A two-dimensional exciton moving across a magnetic field

An electron and a hole with mass ratio m_h/m_e = 3 have pseudomomentum K = 2 across a field B = 2, which puts their guiding centres K/B = 1 apart. In units with reduced mass and Coulomb coupling 1, their relative motion has H = ½(p + A)² + 0.375(x − 1)² + 0.375y² − 1/r, with A = (−½y, ½x). Enclose E, the lowest level, in the 2D continuum.

Bounds, including intermediate ones, are rounded outwards (lower ones down, upper ones up). Gaps and percentages come from the printed numbers.

Expanded, H = H₀ − 1/r with H₀ = ½p² + ½r² − 0.75x + ½L_z + 0.375. Its normal modes have Ω⁴ − 2.5Ω² + 0.5625 = 0, or Ω = 0.5 and 1.5. So its spectrum starts at E₀ = 1.

By the diamagnetic inequality, 0.475(p + A)² − 1/r ≥ −2/0.95. The rest of H is at least 0.195, so E ≥ −1.911. Giving 0.31p² to the attraction puts its level n = 1/2 at −2/0.62. Then H₀ − 0.31p² has Ω⁴ − 1.26Ω² + 0.0169 = 0, or Ω = 0.1164 and 1.116; and a classical minimum of −93/208, so it's at least 0.169. Together, E ≥ −3.057. From above, the trial function e^(−λr) with n, m = 1/2, 0 has ⟨H⟩ = 0.5λ² − 2λ + 0.375 + 0.75/λ², and λ = 2.2 gives E ≤ −1.450.

To prove E ≥ ε, show that H − ε has no negative eigenvalue. For a share t of the kinetic energy, write H − ε = [t(p² + λ²)/2 − 1/r] + W. The bracket is diagonal in the Sturmians, which are Coulomb functions with the common exponent λ and ⟨1/r⟩ = 1. Its entries are tλn − 1, with n = radial nodes + |m| + ½, so only the first few are negative. If W ≥ 0, then W ≥ WP(PWP)⁻¹PW for any projector P (Aronszajn), and with P on a few Sturmians that leaves a finite matrix. For one function φ, with w = ⟨s, Wφ⟩ on each Sturmian s, the determinant changes sign, so that one negative eigenvalue is lifted, if ⟨φ, Wφ⟩ + Σw²/(tλn − 1) < 0. Sturmians left out of a table have w = 0.

Take t = 0.64, λ = 2.2 and ε = −1.531. Then H₀ − 0.32p² has Ω⁴ − 1.22Ω² + 0.0121 = 0, or Ω = 0.1 and 1.1; and a classical minimum of −6/11, so it's at least 0.054545. That is at least ε + tλ²/2 = 0.0178, so W ≥ 0. For the single Sturmian φ with n, m = 1/2, 0, which L_z annihilates,
  Wφ = [0.396/r − 0.514 + ½r² − 0.75x]φ.
The table has each operator's element between s and φ at λ = 1. By scaling, w is their sum with the weights −0.514/2.2 ≈ −0.233636, 0.5/2.2³ ≈ 0.0469572 and −0.75/2.2² ≈ −0.154959, plus 0.396 for s = φ.
s (n, m) | overlap | r² | x | w | tλn − 1 | w²/(tλn − 1)
1/2, 0 | 1/2 | 3/4 | 0 | 0.31440 | −0.296 | −0.33394
3/2, 0 | −1/2 | −9/4 | 0 | 0.011164 | 1.112 | 1.12e-4
3/2, 1 | 0 | 0 | 3√2/8 | −0.082179 | 1.112 | 0.0060732
3/2, −1 | 0 | 0 | 3√2/8 | −0.082179 | 1.112 | 0.0060732
5/2, 0 | 0 | 9/4 | 0 | 0.10565 | 2.52 | 0.0044293
5/2, 1 | 0 | 0 | −√6/8 | 0.047446 | 2.52 | 8.93e-4
5/2, −1 | 0 | 0 | −√6/8 | 0.047446 | 2.52 | 8.93e-4
7/2, 0 | 0 | −3/4 | 0 | −0.035218 | 3.928 | 3.16e-4
The last column and ⟨φ, Wφ⟩ = 0.31440 add up to −7.5e-4 < 0. That lifts the bracket's only negative entry, so E ≥ −1.531.

A mixture φ = Σ c·s does better, at t = 0.46, λ = 3 and ε = −1.51. Then H₀ − 0.23p² has Ω⁴ − 1.58Ω² + 0.0841 = 0, or Ω = 0.234847 and 1.23485; and a classical minimum of −69/464, so it's at least 0.58614. That covers ε + tλ²/2 = 0.56. With ⟨X⟩ for ⟨s, Xφ⟩ at λ = 3,
  w = ⟨s, Wφ⟩ = 1.62·n·c − 2.615⟨1⟩ + 0.5⟨r²⟩ − 0.75⟨x⟩, as L_z annihilates φ.
s (n, m) | c | ⟨1⟩ | ⟨r²⟩ | ⟨x⟩ | w | tλn − 1 | w²/(tλn − 1)
1/2, 0 | 8 | 1.5000 | 0.30556 | 0 | 2.7103 | −0.31 | −23.696
3/2, 0 | −1 | −1.8333 | −1.0278 | 0 | 1.8502 | 1.07 | 3.1993
3/2, 1 | 0 | 0 | 0 | 0.64818 | −0.48614 | 1.07 | 0.22087
3/2, −1 | 0 | 0 | 0 | 0.64818 | −0.48614 | 1.07 | 0.22087
5/2, 0 | 0 | 0.33333 | 1.2500 | 0 | −0.24666 | 2.45 | 0.0248
5/2, 1 | 0 | 0 | 0 | −0.51031 | 0.38273 | 2.45 | 0.0598
5/2, −1 | 0 | 0 | 0 | −0.51031 | 0.38273 | 2.45 | 0.0598
7/2, 0 | 0 | 0 | −0.63889 | 0 | −0.31945 | 3.83 | 0.0266
7/2, 1 | 0 | 0 | 0 | 0.096225 | −0.072169 | 3.83 | 0.00136
7/2, −1 | 0 | 0 | 0 | 0.096225 | −0.072169 | 3.83 | 0.00136
9/2, 0 | 0 | 0 | 0.11111 | 0 | 0.055555 | 5.21 | 5.92e-4
Here Σ cw = 19.83 and the last column sums to −19.88. Their total is negative, so E ≥ −1.51.

Now P takes all Sturmians with n ≤ N. The upper bound is Rayleigh–Ritz's in the same shells, with its own λ, and both are checked in interval arithmetic.
N | functions | λ | t | lower | upper | gap/binding | seconds, given λ
1/2 | 1 | 2.3 | 0.62 | −1.522 | −1.450 | 0.029 | 0.01
3/2 | 4 | 1.9 | 0.67 | −1.4968 | −1.4857 | 0.0045 | 0.01
5/2 | 9 | 2.5 | 0.58 | −1.49073 | −1.48879 | 7.8e-4 | 0.01
9/2 | 25 | 3 | 0.46 | −1.489815 | −1.489768 | 1.9e-5 | 0.02
13/2 | 49 | 3 | 0.46 | −1.4897904 | −1.4897890 | 5.6e-7 | 0.02
The binding energy obeys 2.4897890 ≤ E₀ − E ≤ 2.4897904, and relative gaps use its lower end. The earlier lower bounds fall short of the best upper one by 17% (diamagnetic inequality), 63% (shared kinetic energy), 1.7% (one-function projection) and 0.81% (mixture).

Perturbation theory from −2 adds 0.5625 at first order, and −0.03882 (|m| = 0) and −0.04614 (|m| = 1) at second order. Its total, −1.5225, is below the best lower bound by 1.3% of the binding energy.

Keeping only the lowest angular momenta, at N = 9/2 and the same λ, with t searched afresh:
max abs(m) | its weight in ψ at N = 13/2 (uncertified) | lower | upper
0 | 0.9893 | −1.502 | −1.461
1 | 0.0105 | −1.48998 | −1.48929
2 | 1.5e-4 | −1.489817 | −1.489757
3 | 3.2e-6 | −1.489815 | −1.489768

The best Ritz function's moments (uncertified), with the first trial's in brackets, are ⟨1/r⟩ ≈ 4.18 (4.40), ⟨x²⟩ ≈ 0.166 (0.155), ⟨y²⟩ ≈ 0.152 (0.155), ⟨x⟩ ≈ 0.0788 (0) and ⟨L_z⟩ ≈ −0.00383 (0).

Varying K/B, which leaves E₀ the same:
K/B | binding at least | at most
0.1 | 2.8327 | 2.8328
0.6 | 2.7112 | 2.7114
1 | 2.4897 | 2.4898
1.3 | 2.2519 | 2.2521

The lowest level of H + gx is concave in g, and its slope is the mean ⟨x⟩. So the chords between lower bounds at ±g and E ≤ −1.4897890 enclose that mean.
g | lower at g | lower at −g | mean ≥ | ≤
0.2 | −1.4763453 | −1.5080606 | 0.067 | 0.092
0.02 | −1.4882380 | −1.4913909 | 0.0775 | 0.0801
0.002 | −1.4896330 | −1.4899483 | 0.0780 | 0.0797
The exciton's velocity is dE/dK = 0.375·(1 − ⟨x⟩), so 0.34511 ≤ dE/dK ≤ 0.34575, against 0.375 without the field.